Grand potential of free fermions on the triangular lattice at T = 1/4

The infinite triangular lattice has a site at each integer (r₁,r₂). Bonds join sites that differ by (1,0), (0,1) or (1,−1). Spinless fermions hop with the one-particle matrix h, whose elements are −1 on every bond, with site energies 2 measured from the chemical potential. With Boltzmann's constant 1, bound W = 1 − T ln 2 − Ω, where Ω is the grand potential per site.

Bounds are rounded outwards (lower ones down, upper ones up), and the gaps between them come from the printed numbers.

Over h's eigenvalues ε, Ω = ⟨ε⟩/2 − T⟨ln 2cosh(ε/2T)⟩. So W is the mean of g(x) = (1/4) ln cosh(2√x) over the spectrum of x = h². As a sum of T ln(1 + x/ν²) over Matsubara frequencies ν, g has derivatives of alternating sign. The largest absolute row sum of h is 8, so x ≤ 64.

Summing the squares in a row of hᵏ gives the diagonal of h²ᵏ.
h²: 2² + 6×1² = 10; h⁴: 10² + 12×2² + 6×1² = 154; h⁶: 32² + 6×15² + 6×6² + 12×3² + 6×1² = 2704; h⁸: 154² + 6×48² + 6×44² + 6×10² + 12×8² + 6×6² + 18×4² + 6×1² = 51034.

For k = 0, 1, …, the moments mₖ = ⟨xᵏ⟩ begin 1, 10, 154, 2704, 51034, 1011340, 20777200, 438890560. The means of (64 − x)xᵏ begin 54, 486, 7152, 122022, 2254836, 43948560.

A Gauss, Radau or Lobatto rule replaces the spectrum by a few weighted nodes with the same moments up to order K, fixing none, one or both ends of x's range as nodes. The others are the roots of a polynomial that is orthogonal under the weight which vanishes at those ends. The rule integrates a Hermite interpolant of g, whose remainder has one sign, so rules with a node at 0 give lower bounds and the others upper bounds.
K = 1: Lobatto gives (27/32) g(0) + (5/32) g(64), so W ≥ 0.597.
   Gauss gives g(10), so W ≤ 1.408.
K = 2: Radau gives (27/77) g(0) + (50/77) g(77/5), so W ≥ 1.161.
   Radau gives (54/55) g(9) + (1/55) g(64) ≈ 1.303 + 0.070, so W ≤ 1.373.
K = 3: Lobatto gives 0.3277 g(0) + 0.6701 g(1192/81) + 0.002168 g(64) ≈ 0 + 1.169 + 0.008, so W ≥ 1.177.
   Gauss, from the roots of 9x² − 194x + 554, gives 0.5526 g((97 − √4423)/9) + 0.4474 g((97 + √4423)/9) ≈ 0.413 + 0.876, so W ≤ 1.289.
K = 4: Radau, from the roots of 277x² − 7827x + 45635, gives 0.2196 g(0) + 0.4770 g(8.224) + 0.3034 g(20.03) ≈ 0 + 0.601 + 0.626, so W ≥ 1.227.
   Radau, from the roots of 4167x² − 86481x + 226433, gives 0.5267 g(3.073) + 0.4730 g(17.68) + 0.0002841 g(64) ≈ 0.3705 + 0.9125 + 0.0011, so W ≤ 1.285.
K = 5: Lobatto, from the roots of 226433x² − 6198582x + 34367183, gives 0.2104 g(0) + 0.46265 g(7.7234) + 0.32691 g(19.652) + 3.774×10⁻⁵ g(64) ≈ 0 + 0.5627 + 0.6680 + 0.0001, so W ≥ 1.230.
   Gauss, from the roots of 3341x³ − 116580x² + 1028429x − 1365034, gives 0.3710 g(1.606) + 0.42642 g(11.883) + 0.20262 g(21.404) ≈ 0.1714 + 0.6611 + 0.4336, so W ≤ 1.267.

Gaps are relative to the last row's midpoint, W ≈ 1.25, and some odd K are skipped.
K | W ≥ | W ≤ | gap/W
6 | 1.244 | 1.265 | 1.7%
7 | 1.245 | 1.259 | 1.1%
8 | 1.2495 | 1.2580 | 0.68%
10 | 1.2516 | 1.2554 | 0.30%
12 | 1.2525 | 1.2542 | 0.14%
14 | 1.25289 | 1.25366 | 0.062%
16 | 1.25306 | 1.25343 | 0.030%
18 | 1.25314 | 1.25332 | 0.014%
20 | 1.253183 | 1.253267 | 0.0067%
These rules and 20 exact moments took 0.1 s. The high-temperature series begins 5 − 154/3 + 43264/45 − 6940624/315 ≈ −21119, with growing terms. At K = 8, knowing only x ≤ 128 gives W ≤ 1.2582, and having no ceiling W ≤ 1.2584, which multiply the gap by 1.0 and 1.0.

The derivatives of ½√x tanh(√x/2T) and of √x alternate too. At K = 20, the first gives the energy −0.41198 ≤ ⟨H − μN⟩ ≤ −0.41143 per site, hence for the entropy s = (⟨H − μN⟩ − Ω)/T, 0.0579 ≤ s ≤ 0.0605. The second gives −0.4209 ≤ Ω ≤ −0.4158 at T = 0.